H⁻ in a trap, lowest ³Pᵉ state: a lower bound from the local energy, built term by term

Electrons 1 and 2 move around a fixed nucleus of charge 1. Their distances from it are a and b, and from each other u, and ∇ acts on the coordinates of both. A harmonic trap of frequency 0.06 pulls both towards the nucleus. E is the lowest level with orbital angular momentum 1 and even parity. In atomic units
  H = −∇²/2 + V, with V = −1/a − 1/b + 1/u + 9a²/5000 + 9b²/5000.
A large variational calculation gives E ≈ 0.008938 (computed). The task is to prove a lower bound without a basis set.

Use Hylleraas's coordinates s = a + b, t = a − b and u. Let p = ab, and let c = (a² + b² − u²)/(2ab) be the cosine of the angle at the nucleus. So V = 1/u − s/p + 9s²/10000 + 9t²/10000, and the configurations are |t| ≤ u ≤ s. The Cartesian coordinates x₁, y₁, x₂, y₂ are measured from the nucleus. The lowest state with angular momentum 0 about the z axis is unique and has no nodes beyond those that its symmetry forces, so it is χ times a function of s, t and u that is even in t, where χ = x₁y₂ − y₁x₂. As ∇²χ = 0, ∇²(χf) = χΔf, where Δf = ∇²f + 2∇χ·∇f/χ. Then
  |∇s|² = 2, |∇t|² = 2, |∇u|² = 2, ∇s·∇t = 0, ∇s·∇u = s(1 − c)/u, ∇t·∇u = t(1 + c)/u, Δs = 4s/p, Δt = −4t/p, Δu = 8/u.

The local energy of φ = χ exp(−S) is
  W = Hφ/φ = V + ΔS/2 − |∇S|²/2.
For any state ψ of this form, integration by parts gives ⟨ψ|H − W|ψ⟩ = ∫|∇ψ − ψ∇φ/φ|²/2 ≥ 0, so E ≥ inf W (Barta's inequality). Here S must be finite inside the region. It may have cusps, but no kink across a surface, which would add a delta function to W. W is concave in the coefficients of S, so optimizing them is a convex problem with one constraint for each configuration, and only a few constraints are active. Adding a multiple of f to S changes W at the rate Δf/2 − ∇S·∇f. It can raise the best bound by at most its coefficient times the sum of these rates, weighted by the active constraints' Lagrange multipliers. Limits are for ε → 0⁺. Where W diverges, the constraint is that its leading coefficient is not negative, and the rates are those of that coefficient. The rates use the printed coefficients. Multipliers and optimized values are only computed. The multipliers add up to 1, apart from those where W diverges, and negligible ones are left out. “Proved” means that W ≥ the bound, with its denominators cleared, was verified rigorously for all configurations by Bernstein subdivision. Proved bounds are rounded down, and the gaps and their percentages come from the bounds and E as printed.

Start with S = αs + βu + γ(a² + b²), for which
  W = (4β + 1)/u + 10γ − β² + (2α − 1)s/p + 9s²/10000 + 9t²/10000 − (α + γa + γb)² − (γa − γb)² − βs(1 − c)(α + γa + γb)/u − βt(1 + c)(γa − γb)/u.
With γ = 0.007, β = −0.08 and α = 0.525, E ≥ −0.02 is proved, which leaves a gap of 0.029 to the computed E.
At the optimum, the active constraints are:
  (1) s = 9.6, t = 0, u = 8.5 (125° apart as seen from the nucleus): multiplier 0.65
  (2) s = 9.2, t = 6, u = 6 (in line on the same side of the nucleus): multiplier 0.35
Constraint (1) lies on t = 0, where
  W = −β²(s² − u²)/s² + 4(2α − 1)/s + (4β + 1)/u + 10γ + 9s²/10000 − (α + βu/s + γs)².

Each new term comes from a scan of simple ones, with constants sized from the variational wave function. Every candidate in turn is added, with all the coefficients roughly optimized, and one is picked by how much of the gap it closes, with a penalty for a long Δf. The other candidates shown are sampled afterwards, favouring those that gain, but leaving out any that beat it or nearly tie. Pairs of the candidates shown are tried too, though some may be skipped. A pair is kept only if it looks clearly better than those tried that include the term picked and have no tiny coefficient. The search also tries dropping a term that it added earlier, or changing any constant in it. These tries are reported only when they are adopted.

Round 1. About 100 candidates are tried for a term δf, including these:
  f = t²/(10 + s), Δf = 4/(10 + s) − 8t²/(p(10 + s)) − 4st²/(p(10 + s)²) + 4t²/(10 + s)³.
  f = t⁴/s², Δf = 24t²/s² + 12t⁴/s⁴ − 24t⁴/(s²p).
  f = t²/u, Δf = −4t²(2 + c)/u³ + 4/u − 8t²/(up).
  f = t²/(3 + s), Δf = 4/(3 + s) − 8t²/(p(3 + s)) − 4st²/(p(3 + s)²) + 4t²/(3 + s)³.
With all the coefficients optimized again:
  f | rates at (1), (2) | weighted sum | best δ | bound
  t²/(10 + s) | 0.10, −0.49 | −0.11 | −0.036 | −0.0163
  t⁴/s² | 0, −4.2 | −1.5 | −0.0037 | −0.0164
  t²/u | 0.24, −2.6 | −0.75 | −0.034 | −0.0058
  t²/(3 + s) | 0.16, −0.77 | −0.17 | −0.022 | −0.0163
Keep t²/u, so that S = αs + βu + γ(a² + b²) + δt²/u.
With δ = −0.034, γ = 0.015, β = −0.1 and α = 0.434, E ≥ −0.0063 is proved, which leaves a gap of 0.015.
At the optimum, the active constraints are:
  (1) s = 9.8, t = 0, u = 6.8 (88° apart as seen from the nucleus): multiplier 1
  (2) s = 5 + ε, t = 5, u = 5 (electron 2 at the nucleus, in line on the same side of the nucleus): εW → 4α − 8δ − 2, multiplier 0.038
  (3) s = ε, t = 0, u = ε (both at the nucleus, in line on opposite sides of the nucleus): εW → 8α + 4β + 2δ − 3, multiplier 0.0064

Round 2. About 90 candidates are tried for a term ηf, including these:
  f = t²/(20 + u), Δf = 4/(20 + u) − 8t²/(p(20 + u)) − 4t²(3 + c)/(u(20 + u)²) + 4t²/(20 + u)³.
  f = st²/(30 + s² + t²), Δf = 4s/(30 + s² + t²) − 4st²/(p(30 + s² + t²)) − 32st²/(30 + s² + t²)² − 8s³t²/(p(30 + s² + t²)²) + 8st⁴/(p(30 + s² + t²)²) + 16s³t²/(30 + s² + t²)³ + 16st⁴/(30 + s² + t²)³.
  f = t²/(30 + s²), Δf = 4/(30 + s²) − 8t²/(p(30 + s²)) − 4t²/(30 + s²)² − 8s²t²/(p(30 + s²)²) + 16s²t²/(30 + s²)³.
  f = t²u/s, Δf = 2t²(5 + 3c)/(su) + 4u/s + 4t²u/s³ − 12t²u/(sp).
  f = ln(20 + u²), Δf = 20/(20 + u²) − 8u²/(20 + u²)².
One more from the sample is left out, because its weighted sum of rates is unreliable.
With all the coefficients optimized again:
  f | rates at (1), (2), (3) | weighted sum | best η | bound
  t²/(20 + u) | 0.075, −1.6, 0 | 0.014 | no gain (meaning under about 1% of what is left to gain)
  st²/(30 + s² + t²) | 0.16, −1.3, 0 | 0.11 | 0.030 | −0.0036
  t²/(30 + s²) | 0.016, −1.1, 0 | −0.026 | no gain
  t²u/s | 1.4, −60, 0 | −0.88 | no gain
  ln(20 + u²) | −0.016, 0, 0 | −0.016 | −0.46 | −0.0005
Keep ln(20 + u²), so that S = αs + βu + γ(a² + b²) + δt²/u + η ln(20 + u²).
With η = −0.46, δ = −0.034, γ = 0.015, β = −0.004 and α = 0.432, E ≥ −0.0006 is proved, which leaves a gap of 0.0095.
At the optimum, the active constraints are:
  (1) s = 9.5, t = 0, u = 5.9 (77° apart as seen from the nucleus): multiplier 0.76
  (2) s = 11.3, t = 0, u = 11.3 (in line on opposite sides of the nucleus): multiplier 0.21
  (3) s = 3, t = 0, u = 3 (in line on opposite sides of the nucleus): multiplier 0.03
  (4) s = 5 + ε, t = 5, u = 5 (electron 2 at the nucleus, in line on the same side of the nucleus): εW → 4α − 8δ − 2, multiplier 0.039
Constraint (2) lies on s = u, t = 0, where
  W = (8α + 4β + 2δ − 3)/u + 10γ + 9u²/10000 + 10η/(20 + u²) − 4ηu²/(20 + u²)² − (α + β + γu + 2ηu/(20 + u²))².

Round 3. About 90 candidates are tried for a term ζf, including these:
  f = u²/(10 + s)³, Δf = 20/(10 + s)³ − 12s(1 − c)/(10 + s)⁴ − 12su²/(p(10 + s)⁴) + 24u²/(10 + s)⁵.
  f = u²/(3 + s)³, Δf = 20/(3 + s)³ − 12s(1 − c)/(3 + s)⁴ − 12su²/(p(3 + s)⁴) + 24u²/(3 + s)⁵.
  f = ln(100 + s² + t²), Δf = 32(125 + s² + t²)/(100 + s² + t²)².
  f = st²/(30 + s² + t²).
With all the coefficients optimized again:
  f | rates at (1), (2), (3), (4) | weighted sum | best ζ | bound
  u²/(10 + s)³ | 0.00051, −0.0011, −0.00029, −0.0059 | −0.000082 | no gain
  u²/(3 + s)³ | 0.0024, −0.0022, −0.028, −0.073 | −0.0023 | no gain
  ln(100 + s² + t²) | −0.0068, −0.027, 0.14, 0 | −0.0066 | −0.50 | 0.0025
  st²/(30 + s² + t²) | 0.16, 0.14, 0.15, −1.3 | 0.10 | 0.035 | 0.0019
Keep ln(100 + s² + t²), so that S = αs + βu + γ(a² + b²) + δt²/u + η ln(20 + u²) + ζ ln(100 + s² + t²).
With ζ = −0.5, η = −0.4, δ = −0.023, γ = 0.0182, β = −0.018 and α = 0.4551, E ≥ 0.0023 is proved, which leaves a gap of 0.0066.
At the optimum, the active constraints are:
  (1) s = 10.6, t = 0, u = 6.8 (80° apart as seen from the nucleus): multiplier 0.6
  (2) s = 5.2, t = 0, u = 4.5 (120° apart as seen from the nucleus): multiplier 0.21
  (3) s = 13, t = 0, u = 13 (in line on opposite sides of the nucleus): multiplier 0.13
  (4) s = 6.9, t = 5.4, u = 5.4 (in line on the same side of the nucleus): multiplier 0.06

Round 4. About 90 candidates are tried for a term κf, including these:
  f = t²u/s², Δf = 8t²(1 + c)/(s²u) + 4u/s² + 12t²u/s⁴ − 16t²u/(s²p).
  f = ln(200 + u²), Δf = 20/(200 + u²) − 8u²/(200 + u²)².
  f = u/(3 + s)², Δf = 8/(u(3 + s)²) − 4s(1 − c)/(u(3 + s)³) − 8su/(p(3 + s)³) + 12u/(3 + s)⁴.
  f = t²/(3 + s)³, Δf = 4/(3 + s)³ − 8t²/(p(3 + s)³) − 12st²/(p(3 + s)⁴) + 24t²/(3 + s)⁵.
  f = ln(3 + s), Δf = 4s/(p(3 + s)) − 2/(3 + s)².
  f = ln(10 + u), Δf = 8/(u(10 + u)) − 2/(10 + u)².
  f = t²/(20 + t²), Δf = 4/(20 + t²) − 8t²/(p(20 + t²)) − 20t²/(20 + t²)² + 8t⁴/(p(20 + t²)²) + 16t⁴/(20 + t²)³.
With all the coefficients optimized again:
  f | rates at (1), (2), (3), (4) | weighted sum | best κ | bound
  t²u/s² | 0.12, 0.33, 0.15, −2.9 | −0.013 | no gain
  ln(200 + u²) | 0.0062, 0.017, −0.058, 0.047 | 0.0026 | 1.0 | 0.0037
  u/(3 + s)² | 0.0020, −0.0085, 0.00029, −0.0091 | −0.0011 | −0.14 | 0.0026
  t²/(3 + s)³ | 0.00080, 0.0036, 0.00049, −0.036 | −0.00086 | no gain
  ln(3 + s) | −0.028, 0.071, −0.037, 0.18 | 0.0041 | no gain
  ln(10 + u) | −0.0023, 0.011, −0.038, 0.052 | −0.00089 | −1.6 | 0.0042
  t²/(20 + t²) | 0.1, 0.1, 0.1, −0.22 | 0.081 | 0.017 | 0.0033
Keep ln(10 + u), so that S = αs + βu + γ(a² + b²) + δt²/u + η ln(20 + u²) + ζ ln(100 + s² + t²) + κ ln(10 + u).
With κ = −1.6, ζ = −0.54, η = −0.08, δ = −0.0236, γ = 0.018, β = 0.008 and α = 0.458, E ≥ 0.004 is proved, which leaves a gap of 0.0049.
At the optimum, the active constraints are:
  (1) s = 11, t = 0, u = 7.9 (92° apart as seen from the nucleus): multiplier 0.593
  (2) s = 5.6, t = 0, u = 4.3 (100° apart as seen from the nucleus): multiplier 0.23
  (3) s = 13, t = 0, u = 13 (in line on opposite sides of the nucleus): multiplier 0.1
  (4) s = 7, t = 5, u = 5 (in line on the same side of the nucleus): multiplier 0.07
  (5) s = 2.4, t = 0, u = 2.4 (in line on opposite sides of the nucleus): multiplier 0.007
  (6) s = ε, t = 0, u = ε (both at the nucleus, in line on opposite sides of the nucleus): εW → 8α + 4β + 2δ + 2κ/5 − 3, multiplier 0.0019

Round 5. About 80 candidates are tried for a term νf, including these:
  f = ln(20 + t²), Δf = 4/(20 + t²) − 8t²/(p(20 + t²)) − 8t²/(20 + t²)².
  f = t², Δf = 4 − 8t²/p.
  f = t²/(5 + s + u), Δf = 4/(5 + s + u) − 8t²/(p(5 + s + u)) − 4t²(3 + c)/(u(5 + s + u)²) − 4st²/(p(5 + s + u)²) + 4st²(1 − c)/(u(5 + s + u)³) + 8t²/(5 + s + u)³.
  f = u/(30 + s)², Δf = 8/(u(30 + s)²) − 4s(1 − c)/(u(30 + s)³) − 8su/(p(30 + s)³) + 12u/(30 + s)⁴.
  f = st²/(100 + s² + t²), Δf = 4s/(100 + s² + t²) − 4st²/(p(100 + s² + t²)) − 32st²/(100 + s² + t²)² − 8s³t²/(p(100 + s² + t²)²) + 8st⁴/(p(100 + s² + t²)²) + 16s³t²/(100 + s² + t²)³ + 16st⁴/(100 + s² + t²)³.
With all the coefficients optimized again:
  f | rates at (1), (2), (3), (4), (5), (6) | weighted sum | best ν | bound
  ln(20 + t²) | 0.1, 0.1, 0.1, −0.34, 0.1, 0 | 0.069 | 0.031 | 0.0054
  t² | 2, 2, 2, −13, 2, 0 | 0.95 | no gain
  t²/(5 + s + u) | 0.084, 0.13, 0.065, −1.0, 0.20, 0 | 0.018 | 0.0095 | 0.0043
  u/(30 + s)² | −0.000046, 0.00014, −0.00030, 0.00047, 0.00046, 0.0044 | 0.000019 | 35 | 0.0048
  st²/(100 + s² + t²) | 0.10, 0.085, 0.097, −0.43, 0.045, 0 | 0.059 | 0.050 | 0.0057
Keep st²/(100 + s² + t²), so that S = αs + βu + γ(a² + b²) + δt²/u + η ln(20 + u²) + ζ ln(100 + s² + t²) + κ ln(10 + u) + νst²/(100 + s² + t²).
With ν = 0.05, κ = −1.8, ζ = −0.7, η = 0, δ = −0.029, γ = 0.0186, β = 0.006 and α = 0.4693, E ≥ 0.0056 is proved, which leaves a gap of 0.0033.
At the optimum, the active constraints are:
  (1) s = 9.54, t = 3.92, u = 6.44 (72° apart as seen from the nucleus): multiplier 0.52
  (2) s = 5.9, t = 0, u = 4.8 (109° apart as seen from the nucleus): multiplier 0.25
  (3) s = 13.09, t = 0, u = 12.2 (138° apart as seen from the nucleus): multiplier 0.23
  (4) s = ε, t = 0, u = ε (both at the nucleus, in line on opposite sides of the nucleus): εW → 8α + 4β + 2δ + 2κ/5 − 3, multiplier 0.0033

Round 6. The term ln(20 + u²) now adds little, as the others alone can reach 0.0057.
Drop it, so that S = αs + βu + γ(a² + b²) + δt²/u + ζ ln(100 + s² + t²) + κ ln(10 + u) + νst²/(100 + s² + t²).
With ν = 0.05, κ = −1.8, ζ = −0.7, δ = −0.029, γ = 0.0186, β = 0.006 and α = 0.4693, E ≥ 0.0056 is proved, which leaves a gap of 0.0033.
At the optimum, the active constraints are:
  (1) s = 9.54, t = 3.92, u = 6.44 (72° apart as seen from the nucleus): multiplier 0.52
  (2) s = 5.9, t = 0, u = 4.8 (109° apart as seen from the nucleus): multiplier 0.25
  (3) s = 13.08, t = 0, u = 12.2 (138° apart as seen from the nucleus): multiplier 0.23
  (4) s = ε, t = 0, u = ε (both at the nucleus, in line on opposite sides of the nucleus): εW → 8α + 4β + 2δ + 2κ/5 − 3, multiplier 0.0034

Round 7. About 80 candidates are tried for a term ηf, including these:
  f = t²u/(3 + s)³, Δf = 4t²(3 + c)/(u(3 + s)³) + 4u/(3 + s)³ − 8t²u/(p(3 + s)³) + 6st²(c − 1)/(u(3 + s)⁴) − 12st²u/(p(3 + s)⁴) + 24t²u/(3 + s)⁵.
  f = t²u/s².
  f = u/(30 + s)².
  f = t²/(s + u), Δf = 4(s²u − 4st² − 7t²u)/(u(s + u)(s² − t²)).
With all the coefficients optimized again:
  f | rates at (1), (2), (3), (4) | weighted sum | best η | bound
  t²u/(3 + s)³ | 0.0037, 0.014, 0.0059, 0 | 0.0068 | 0.055 | 0.0060
  t²u/s² | 0.072, 0.28, 0.14, 2 | 0.15 | 0.0011 | 0.0058
  u/(30 + s)² | 0.000116, 0.0000138, −0.000252, 0.00444 | 0.000021 | 45 | 0.0063
  t²/(s + u) | −0.079, 0.19, 0.079, 1 | 0.028 | 0.0085 | 0.0058
Keep u/(30 + s)², so that S = αs + βu + γ(a² + b²) + δt²/u + ζ ln(100 + s² + t²) + κ ln(10 + u) + νst²/(100 + s² + t²) + ηu/(30 + s)².
With η = 45, ν = 0.07, κ = −2.48, ζ = −0.64, δ = −0.035, γ = 0.0183, β = 0.0156 and α = 0.476, E ≥ 0.0062 is proved, which leaves a gap of 0.0027.

In all, S = 0.476s + 0.0156u + 0.0183(a² + b²) − 0.035t²/u − 0.64 ln(100 + s² + t²) − 2.48 ln(10 + u) + 0.07st²/(100 + s² + t²) + 45u/(30 + s)²
gives E ≥ 0.0062. The gap is 9.5% of the first one. Optimized, all the terms give 0.0063, and leaving out one that was added earlier would give:
  without t²/u: −0.0058
  without ln(100 + s² + t²): 0.0004
  without ln(10 + u): 0.0009
  without st²/(100 + s² + t²): 0.0047